Blume–Capel model on the tetragonal hyperhoneycomb net, with J₁, J₁′, J₂, h and D

The infinite tetragonal hyperhoneycomb net has sites (0,1,−1), (0,0,0), (0,0,2), (1,0,3), repeated with periods (2,0,0), (0,2,0) and (1,1,6), with metric R² = 3x² + 3y² + z². Each site has a spin S = 0 or ±1, and H = Σ J SᵢSⱼ + Σ D Sᵢ² − Σ h Sᵢ, counting each pair once, with couplings labelled by symmetry class.

class | R² | example | pairs per site
1 | 4 | (0,1,−1) to (0,0,0), Δz = ±1 | 1
1′ | 4 | (0,0,0) to (0,0,2), Δz = ±2 | 1/2
2 | 12 | (0,0,0) to (1,0,3), Δz = ±3 | 2

Bound the ground-state energy per site, E₀, for (J₁, J₁′, J₂, h, D) = (4, 2, 1, 10, 1), (−8, −4, 3, 6, 1) and (6, 4, 1, 3, 5).

With spatial averages M = ⟨S⟩, Q = ⟨S²⟩ and C = ⟨SᵢSⱼ⟩, the energy per site is E = J₁C₁ + (1/2)J₁′C₁′ + 2J₂C₂ − hM + DQ. An inequality that holds in every state of a small cluster can be averaged over all the cluster's symmetry images. That makes it a linear constraint on these moments in any configuration, periodic or not. Below, a, b, c, … are the values on a cluster's sites, in order, and brackets give the classes of their pairs. Each step adds a constraint that the last optimum violates, and minimizes E again. The steps were picked from a wider search, with the final certificate known.

For (4, 2, 1, 10, 1), E = −10M + Q + 4C₁ + C₁′ + 2C₂. Term by term, E ≥ −17 at the moments (M, Q, C₁, C₁′, C₂) = (1, 0, −1, −1, −1).
On the site a (0,0,0), the integer N = a has ⟨N⟩ = M and ⟨N²⟩ = Q, so N(N−1) ≥ 0 gives L₁ = −M + Q ≥ 0. It was −1 at the last optimum; now linear programming gives E ≥ −16 at (1, 1, −1, −1, −1).
On (0,1,−1), (0,0,0) [in class 1], −a − b + ab ≥ −1 in all 3² states, so L₂ = 1 − 2M + C₁ ≥ 0. It was −2; now E ≥ −8 at (1, 1, 1, −1, −1).
On (0,0,0), (1,0,3) [in class 2], −a − b + ab ≥ −1 in all 3² states, so L₃ = 1 − 2M + C₂ ≥ 0. It was −2; now E ≥ −7 at (0, 0, −1, −1, −1).
On the triangle a (0,1,−1), b (0,0,0), c (0,0,2) [ab in class 1; bc in 1′; ac in 2], (a+b+c)(a+b+c−1) ≥ 0 gives L₄ = −3M + 3Q + 2C₁ + 2C₁′ + 2C₂ ≥ 0. It was −6; now E ≥ −24/5 at (3/5, 1, 1/5, −1, 1/5).
On (0,0,0), (0,0,2) [in class 1′], −a − b + ab ≥ −1 in all 3² states, so L₅ = 1 − 2M + C₁′ ≥ 0. It was −6/5; now E ≥ −14/3 at (1/3, 1, −1/3, −1/3, −1/3).
The certificate is E + 14/3 = (28/9)L₂ + (10/9)L₃ + (4/9)L₄ + (1/9)L₅ + (1/3)(1 − Q), in which no term is negative. From above, a search of periodic cells suggests S = −1 where z ≡ 0, 5 mod 9; otherwise S = +1 (12-site cell). Per cell SᵢSⱼ sums to −4 over 12, −2 over 6 and −8 over 24 pairs, which matches the optimum, so E₀ = −14/3.
Relative to the ordering energy (a uniformly random configuration’s energy minus this one’s), 2/3 + 14/3 = 16/3, the gap went 231%, 213%, 63%, 44%, 2.5%, 0, and dropping one constraint reopens it to 100% (L₂), 30% (L₃), 44% (L₄) or 2.5% (L₅). For general couplings the multipliers are (5J₁ − 2J₁′ − 8J₂ + 2h)/9 on L₂, (10J₂ + 2h − 4J₁ − 2J₁′)/9 on L₃, (2J₁ + J₁′ + 4J₂ − h)/9 on L₄, (5J₁′ + 4h − 8J₁ − 16J₂)/18 on L₅ and (2J₁ + J₁′ + 4J₂ − h − 3D)/3 on (1 − Q). Varying D alone, the proof holds for D ≤ 4/3.

For (−8, −4, 3, 6, 1), E = −6M + Q − 8C₁ − 2C₁′ + 6C₂. With L₁ to L₅, E ≥ −16 at (0, 0, 1, 1, −1).
On the sites of L₃, (a+b)(a+b−1) ≥ 0 gives L₆ = −M + Q + C₂ ≥ 0. It was −1; now E ≥ −15 at (0, 1, 1, 1, −1).
On the sites of L₄, (2a−b+c)(2a−b+c−1) ≥ 0 gives L₇ = −M + 3Q − 2C₁ − C₁′ + 2C₂ ≥ 0. It was −2; now E ≥ −11 at (2/3, 1, 1, 1, 1/3).
The certificate is E + 11 = 2L₃ + 2L₇ + 5(1 − Q) + 4(1 − C₁). Take S = −1 where 2x + z ≡ 1, 2 mod 4; otherwise S = +1 (4-site cell). Per cell SᵢSⱼ sums to 4 over 4, −2 over 2 and −8 over 8 pairs, and the moments are (0, 1, 1, −1, −1), so E₀ = −11.
Relative to the ordering energy, 2/3 + 11 = 35/3, the gap went 43%, 34%, 0, and dropping one constraint reopens it to 8.6% (L₃) or 34% (L₇).

For (6, 4, 1, 3, 5), E = −3M + 5Q + 6C₁ + 2C₁′ + 2C₂. With L₁ to L₇, E ≥ −4 at (0, 0, −1, 0, 1).
On the sites of L₂, (a+b)(a+b−1) ≥ 0 gives L₈ = −M + Q + C₁ ≥ 0. It was −1, but (−1, 0, −1, −1, 1/2) still reaches −4.
On the sites of L₅, (a+b)(a+b+1) ≥ 0 gives L₉ = M + Q + C₁′ ≥ 0. It was −2; now E ≥ −7/2 at (−3/4, 1/4, −1, 1/2, −1).
On the sites of L₄, (2a+2b+c)(2a+2b+c−1) ≥ 0 gives L₁₀ = −5M + 9Q + 8C₁ + 4C₁′ + 4C₂ ≥ 0. It was −4; now E ≥ −3/2 at (0, 1, −1, −1, 3/4).
On the sites of L₄, (3a+3b+c)(3a+3b+c−1) ≥ 0 gives L₁₁ = −7M + 19Q + 18C₁ + 6C₁′ + 6C₂ ≥ 0. It was −1/2; now E ≥ −34/25 at (1/25, 1, −23/25, −23/25, 14/25).
On the sites of L₄, a² + b² + 2ab + ac + bc ≥ 0 in all 3³ states, so L₁₂ = 2Q + 2C₁ + C₁′ + C₂ ≥ 0. It was −1/5; now E ≥ −1 at (1/6, 5/6, −2/3, −2/3, 1/3).
The certificate is E + 1 = L₂ + L₈ + 2L₁₂. Take S = −1 where z ≡ 0 mod 2; otherwise S = +1 (4-site cell). Per cell SᵢSⱼ sums to −4 over 4, 2 over 2 and −8 over 8 pairs, and the moments are (0, 1, −1, 1, −1), so E₀ = −1.
Relative to the ordering energy, 10/3 + 1 = 13/3, the gap went 69%, 69%, 58%, 12%, 8.3%, 0, and dropping one constraint reopens it to 4.6% (L₂), 3.3% (L₈) or 8.3% (L₁₂).

The searches whose results were kept took 0.4 s.